Saturation field of competing exchange on a six-coordinated tetragonal net, J = (−1, 1)

Spins 1/2 sit on an infinite six-coordinated tetragonal net. Its 3D cell has four sites (A1 to A4), and A2(0,0,1) is A2 shifted by (0,0,1) cells. Each cell's twelve bonds form two symmetry classes:
class 1, J₁ = −1: A1–A2, A1–A2(0,0,1), A1–A4, A1–A4(1,1,0), A2–A3, A2–A3(0,1,0), A3–A4, A3–A4(1,0,−1) (making a connected net)
class 2, J₂ = 1: A1–A3(0,1,0), A1–A3(1,1,0), A2–A4(0,0,−1), A2–A4(1,0,−1) (making chains)
H = Σ J Sᵢ·Sⱼ − h Σ Sᶻᵢ counts each bond once, with ħ = 1. Bound h*, the least h at which the fully polarized state is a ground state.

Bounds, including the single magnon's threshold, are rounded outwards (lower ones down, upper ones up), and a tiny safety margin can shift even round values. Gaps and percentages come from the printed bounds, but the figure after “at least” is the exact difference, rounded down.

Let p₁, p₂ average the singlet projector Π = 1/4 − S·S by class, and n average ν = 1/2 − Sᶻ. A cell's energy exceeds the polarized state's by 8p₁ − 4p₂ + 4hn. Since 0 ≤ Πᵢⱼ ≤ νᵢ + νⱼ, and the antiferromagnetic couplings sum to 2 at A1, h* ≤ 2.

Give a magnon, or one flipped spin, the amplitudes u = −5, 5, 7, 0 on A1, A2, A3, A4, changing sign with each step along the third axis. A bond's Π is then (Δu)²/2, and by class Σ(Δu)² is 2 × 2² + 2 × 5² + 2 × 7² + 10² = 256 and 2 × 5² + 2 × 12² = 338. So h* ≥ (−256 + 338)/(2 × 99) = 41/99 > 0.414.

Each of these optimized states lies below the polarized one for h under its entry, by interval arithmetic.
state | h* ≥
one magnon, with Bloch phases (0°, 0°, 120°) per cell | 0.499
twelve unentangled spins, repeated by (1,1,−1) (1,−1,0) (0,1,1), with n = 0.07 | 0.467
one 16-site cluster, repeated by (2,1,−1) (1,−1,0) (0,1,1), with n = 0.26 | 0.486
one 16-site cluster joined by one 4-site and one 3-site gate, repeated by (2,1,−1) (1,−1,0) (0,1,1), with n = 0.25 | 0.530
A search for compact bound states of two, three or four magnons found none that beats one magnon.

Spread the coefficients of 8p₁ − 4p₂ + 4hn over a cluster to make an operator W, perhaps with added terms whose weights cancel over equivalent places. If W ≥ 0, then summing its symmetry copies shows that no state lies below the polarized one, so h* ≤ h. Here are six of 50 clusters tried with tuned weights, each the best trade-off of bound and simplicity in its size range, except V, picked as a weaker contrast:
I, A1 with two of its six neighbours and two further sites: A1, A4, A2(0,0,1), A4(1,0,0), A2(−1,0,1)
II, a pentagon with two of its 15 neighbours: A1, A4, A2(−1,0,1), A1(−1,0,0), A3(0,1,0), A2(0,0,1), A4(−1,0,0)
III, a pentagon with four of its 15 neighbours: A1, A4, A2(−1,0,1), A1(−1,0,0), A3(0,1,0), A2, A4(0,1,0), A2(0,0,1), A4(−1,0,0)
IV, a pentagon with seven of its 15 neighbours: A1, A4, A2(−1,0,1), A1(−1,0,0), A3(0,1,0), A3(−1,0,1), A2, A4(0,1,0), A2(0,0,1), A4(−1,0,0), A3(1,1,0), A3(−1,1,0)
V, a class-1 square with eight of its twelve neighbours: A1, A2, A3, A4, A2(0,0,1), A3(0,1,0), A1(−1,−1,0), A4(1,0,−1), A1(0,−1,0), A4(0,0,−1), A2(−1,0,1), A3(1,1,0)
VI, a pentagon with nine of its 15 neighbours: A1, A4, A2(−1,0,1), A1(−1,0,0), A3(0,1,0), A3(−1,0,1), A2, A4(0,1,0), A2(0,0,1), A4(−1,0,0), A2(−1,0,0), A4(1,1,0), A3(1,1,0), A3(−1,1,0)
The table has the best h at which a search by Newton's method certified each, to 0.001, with the number of free weights in brackets.
cluster | sites | equal weights | tuned weights | added pair terms | added three-site terms | gap relative to 0.530 | seconds
I | 5 | 1.434 | 0.904 (3) | 0.904 (5) | 0.900 (6) | 70% | 0.5
II | 7 | 1.751 | 0.893 (6) | 0.873 (14) | 0.871 (19) | 64% | 2
III | 9 | 2.057 | 0.878 (9) | 0.856 (23) | 0.851 (40) | 61% | 9
IV | 12 | 1.361 | 0.830 (13) | 0.797 (47) | not run | 50% | 30
V | 12 | 1.300 | 0.871 (4) | 0.850 (16) | not run | 60% | 8
VI | 14 | 1.673 | 0.815 (16) | 0.784 (68) | not run | 48% | 99

At h = 0.83, number the sites of IV from 1 to 12 and share out these weights evenly:
Π, class 1, total 8: 2.251 over 1–2, 3–4; 1.066 over 1–7, 4–8; 1.86 over 1–9, 4–10; 1.654 over 2–6, 3–6; 1.169 over 5–7, 5–8
Π, class 2, total −4: −1.181 over 1–5, 4–5; −0.54 over 1–11, 4–12; −0.885 over 2–3; −1.394 over 2–9, 3–10
ν, total 3.32: 0.719 over 1, 4; 1.494 over 2, 3; 0.565 over 5; −0.168 over 6; −0.218 over 7, 8; 0.535 over 9, 10; 0.393 over 11, 12
With 1 to 6 flipped spins, W's lowest levels are 0.00039, 0.00036, 0.00014, 0.0096, 0.039, 0.082, and no other sector of flipped spins goes below the least of them. Interval Cholesky factorization proves W ≥ 0.00014 outside the polarized state, where it vanishes, so h* ≤ 0.83.

The best upper bound is the table's entry for VI with added pair terms, whose certificate isn't printed. So 0.530 ≤ h* ≤ 0.784. Cluster VI closes 83% of the distance from 2 to 0.530. The softest single magnon found would put the threshold at 0.499, which the state of one 16-site cluster joined by one 4-site and one 3-site gate proves too low by at least 0.030.